The spin of seven strongly repelling electrons on an eight-dot piece of the square lattice

The dots, with one orbital each, lie on a square grid:

 1   2
 3   4   5   6
     7   8

The nine nearest-neighbour bonds are 1–2, 3–4–5–6, 7–8, 1–3, 2–4, 4–7 and 5–8. The Hamiltonian is H = −Σ tᵢⱼhᵢⱼ + U Σ nᵢ↑nᵢ↓, where hᵢⱼ = Σσ (c†ᵢσ cⱼσ + h.c.) hops along a bond. The hopping tᵢⱼ is 0.3 on the diagonals 1–4, 2–3, 2–5, 3–7, 4–8, 5–7 and 6–8, and 1 on the other bonds.

This finite Hubbard model holds seven electrons, and E(S) is its lowest energy with total spin S. Which spin does the ground state have at large U, and from which U on can that be proved?

Each U that suffices for the proof is rounded up, as are bounds marked ≤. Ratios come from the printed numbers.

The one-electron levels are −3.02970, −1.59209, −0.47762, 0.25417, 0.41547, 0.96743, 1.45639 and 2.00596. The fully polarized state fills the lowest seven, for an energy of −2.0060 at any U. There is one hole, and the product of the matrix elements −t is negative around the loop through dots 1, 2 and 3, so Nagaoka's sign condition fails. Let T be the hopping, P project on states with no doubly occupied dot, and Q = 1 − P. At U = ∞ only PTP is left.

S | multiplets in P | in Q | lowest of T | lowest of PTP
1/2 | 112 | 2240 | −9.9447 | −2.40974
3/2 | 112 | 1232 | −9.0516 | −2.36656
5/2 | 48 | 168 | −6.4920 | −2.24758
7/2 | 8 | 0 | −2.0060 | −2.00596

The doublet wins at U = ∞, and since that state feels no repulsion, its energy E* ≈ −2.40974 is an upper bound at every U. For another spin, let γ be the height of PTP above E*, and κ the depth of T below E*, so that Q(H − E*)Q ≥ U − κ. With B = QTP, the Schur complement shows that this spin lies above E* once U > κ + ‖B(PTP − E*)⁻¹B†‖, and more crudely once U > κ + ‖B‖²/γ. For S = 3/2 the crude value is about 6.6419 + 19.295/0.04318. Keeping all of QHQ gives the exact U at which the spin passes E*. Each value is rounded up and verified (1.6 s in all), and covers every larger U. S = 7/2 has no states in Q, and stays above E*.

S | κ | γ | ‖B‖² | U that suffices: crude | with the resolvent | with all of QHQ
3/2 | 6.6419 | 0.04318 | 19.295 | 454 | 313 | 306
5/2 | 4.0823 | 0.16216 | 12.394 | 80.6 | 68.3 | 63.6

So the ground state is a doublet for every U ≥ 306. The crude test asks for 1.48 times that, and the resolvent for 1.02 times. The doublet's own energy is lower at finite U, and an upper bound found at one U holds for all smaller U. Using it in place of E* extends the proof a step at a time.

from U | E(1/2) ≤ | first other spin to reach it | proved down to U
306 | −2.4573 | 3/2 | 147
147 | −2.5104 | 3/2 | 93.9
93.9 | −2.5699 | 3/2 | 67.3
67.3 | −2.6370 | 3/2 | 51.3
51.3 | −2.7126 | 3/2 | 40.7
40.7 | −2.7969 | 3/2 | 33.2
33.2 | −2.8903 | 3/2 | 27.6
27.6 | −2.9941 | 3/2 | 23.3

Together these prove S = 1/2 for all U ≥ 23.3, where we stop. Uncertified values of E(S) − E*, for the spins that depend on U, are:

U | S = 1/2 | S = 3/2 | S = 5/2
10 | −1.684 | −1.419 | −0.862
20 | −0.830 | −0.691 | −0.361
50 | −0.311 | −0.235 | −0.045
100 | −0.150 | −0.092 | 0.060
200 | −0.073 | −0.023 | 0.112
500 | −0.029 | 0.017 | 0.142
1000 | −0.014 | 0.030 | 0.152

Other electron numbers N < 8 go the same way.

N | E* | other S | κ | γ | ‖B‖² | U with the resolvent | with all of QHQ
2 | −5.0808 (S = 0) | 1 | −0.4590 | 0.4590 | 0.00 | 0 | 0
3 | −5.9350 (S = 1/2) | 3/2 | −0.8356 | 0.8356 | 0.00 | 0 | 0
4 | −6.2073 (S = 0) | 1 | 1.9218 | 0.2653 | 13.17 | 37.2 | 31.9
4 | the same | 2 | −1.3621 | 1.3621 | 0.00 | 0 | 0
5 | −5.5929 (S = 1/2) | 3/2 | 2.2820 | 0.4428 | 13.37 | 24.7 | 19.9
5 | the same | 5/2 | −1.1631 | 1.1631 | 0.00 | 0 | 0
6 | −4.1332 (S = 0) | 1 | 5.3338 | 0.0109 | 19.78 | 1467 | 1460
6 | the same | 2 | 3.3263 | 0.1520 | 13.05 | 71.1 | 66.1
6 | the same | 3 | −0.6709 | 0.6709 | 0.00 | 0 | 0